Local energies of the spin-½ Ising double comb with a field along x

Each cell n ∈ ℤ has spins aₙ, bₙ and cₙ of length ½ (ħ = 1), and

H = Σₙ [−bᶻₙbᶻₙ₊₁ + 2 (aᶻₙbᶻₙ + bᶻₙcᶻₙ) − 0.75 (aˣₙ + bˣₙ + cˣₙ)].

Bound the ground-state energy per cell, e, by Barta's inequality with Jastrow functions.

Bounds are rounded outwards (lower ones down, upper ones and ⟨H⟩ up), but a fraction's decimal after ≈ is rounded to the nearest. Gaps come from the printed bounds.

No off-diagonal element in the z basis is positive. The ground state is then nonnegative, so for any ψ > 0, e is an average of the local energy Hψ/ψ per cell over configurations, and at least its minimum. A pattern lists the sites in the order a₁, b₁, c₁, a₂, … and repeats.

For ψ = 1 the local energy is −0.375 on ↑↑↑, −1.375 on ↑↑↓, −2.375 on ↑↓↑, −0.875 on ↑↑↑↑↑↓ and −1.875 on ↑↑↓↓↑↓, and a search of all patterns finds nothing lower than −2.375.

For ψ = Πₙ u^(2 (aᶻₙbᶻₙ + bᶻₙcᶻₙ)), lowering aᶻₙ multiplies ψ by u^(−2bᶻₙ); lowering bᶻₙ, by u^(−2aᶻₙ − 2cᶻₙ); lowering cᶻₙ, by u^(−2bᶻₙ) (with the values before the move).

pattern | local energy | at u = 4/7
↑↑↑ | 0.75 − 0.375u⁻² − 0.75u⁻¹ | −1.7109
↑↑↓ | −0.625 − 0.375(u⁻¹ + u) | −1.4955
↑↓↑ | −1.25 − 0.75u − 0.375u² | −1.8010
↑↑↑↑↑↓ | 0.0625 − 0.1875(u⁻² + u) − 0.5625u⁻¹ | −1.6032
↑↑↑↓↑↓ | −0.25 − 0.1875(u⁻² + u²) − 0.375(u⁻¹ + u) | −1.7560

Each piece of the local energy depends on at most four consecutive spins, so a configuration is a path through overlapping words, and the lowest is a cycle. The table shows a few, including the lowest from a search of them all, the pattern ↑↓↑, so e ≥ −353/196 ≈ −1.8010.

For ψ = Πₙ u^(2 (aᶻₙbᶻₙ + bᶻₙcᶻₙ)) v^(2 aᶻₙcᶻₙ) w^(2 (bᶻₙaᶻₙ₊₁ + cᶻₙbᶻₙ₊₁)) t^(2 cᶻₙaᶻₙ₊₁), lowering aᶻₙ multiplies ψ by u^(−2bᶻₙ) v^(−2cᶻₙ) w^(−2bᶻₙ₋₁) t^(−2cᶻₙ₋₁); lowering bᶻₙ, by u^(−2aᶻₙ − 2cᶻₙ) w^(−2cᶻₙ₋₁ − 2aᶻₙ₊₁); lowering cᶻₙ, by u^(−2bᶻₙ) v^(−2aᶻₙ) w^(−2bᶻₙ₊₁) t^(−2aᶻₙ₊₁).

pattern | local energy | at u = 11/16, v = 9/8, w = 4/5, t = 14/13
↑↑↑ | 0.75 − 0.375u⁻²w⁻² − 0.75u⁻¹v⁻¹w⁻¹t⁻¹ | −1.6152
↑↑↓ | −0.625 − 0.375(u⁻¹vw⁻¹t + uvwt) | −1.7009
↑↓↑ | −1.25 − 0.75uv⁻¹wt⁻¹ − 0.375u²w² | −1.70391
↑↑↑↑↑↓ | 0.25 − 0.1875(u⁻² + u⁻¹v⁻¹w⁻¹t⁻¹ + u⁻¹v⁻¹w⁻¹t + u⁻¹vw⁻¹t⁻¹ + w⁻² + uvwt) | −1.5285
↑↑↓↓↑↓ | −0.75 − 0.1875(u⁻¹vw⁻¹t + w² + uv⁻¹wt⁻¹ + uv⁻¹wt + uvwt⁻¹ + u²) | −1.6632

With words of five spins, the search finds no cycle below the pattern ↑↓↑, so e ≥ −1.7040.

A matrix-product state of bond dimension 16 gives e ≤ −1.5639. Each row below optimizes one factor for every product of z components of its type and of even degree. Distances count places in the order above. The factors printed above were simplified, so a row of the same type can do better. A gap is the distance to −1.5639 as a fraction of |e| ≈ 1.5639.

products | factors | e ≥ | gap | some lowest patterns | ⟨H⟩ in ψ | time
pairs, distance ≤ 1 | 3 | −1.787 | 14% | ↓↑↓, ↑↑↑↓↑↓, ↑↓↑↓↓↓ | −1.433 | 0.01 s
pairs, distance ≤ 2 | 6 | −1.698 | 8.6% | ↑↓↑, ↑↓↓, ↓↑↓ | −1.426 | 0.03 s
pairs, distance ≤ 3 | 9 | −1.617 | 3.4% | ↑↓↑, ↓↑↓, ↑↓↑↓↑↓ | −1.496 | 0.03 s
pairs, distance ≤ 4 | 12 | −1.611 | 3.0% | ↑↑↓, ↑↓↑, ↑↓↓ | −1.507 | 0.04 s
pairs, distance ≤ 5 | 15 | −1.609 | 2.9% | ↑↑↑, ↑↑↓, ↑↓↑ | −1.514 | 0.2 s
pairs, distance ≤ 6 | 18 | −1.606 | 2.7% | ↑↑↑, ↑↓↑, ↓↑↓ | not computed | 0.5 s
degree ≤ 4, distance ≤ 3 | 12 | −1.605 | 2.6% | ↑↓↑, ↓↑↓, ↑↑↑↓↑↓ | −1.513 | 0.03 s
degree ≤ 4, distance ≤ 4 | 24 | −1.587 | 1.5% | ↑↑↑, ↑↓↑, ↓↑↓ | −1.529 | 0.2 s

So local energies and that state give −1.587 ≤ e ≤ −1.5639. The lower bound comes from the optimized factors of the row “degree ≤ 4, distance ≤ 4”, by a separate certificate that is not printed. For comparison, locally translation-invariant density matrices on seven spins give e ≥ −1.5728 (0.2 s), a gap of 0.0089, which is 2.6 times narrower than the 0.0231 of local energies. Altogether, with those density matrices, −1.5728 ≤ e ≤ −1.5639.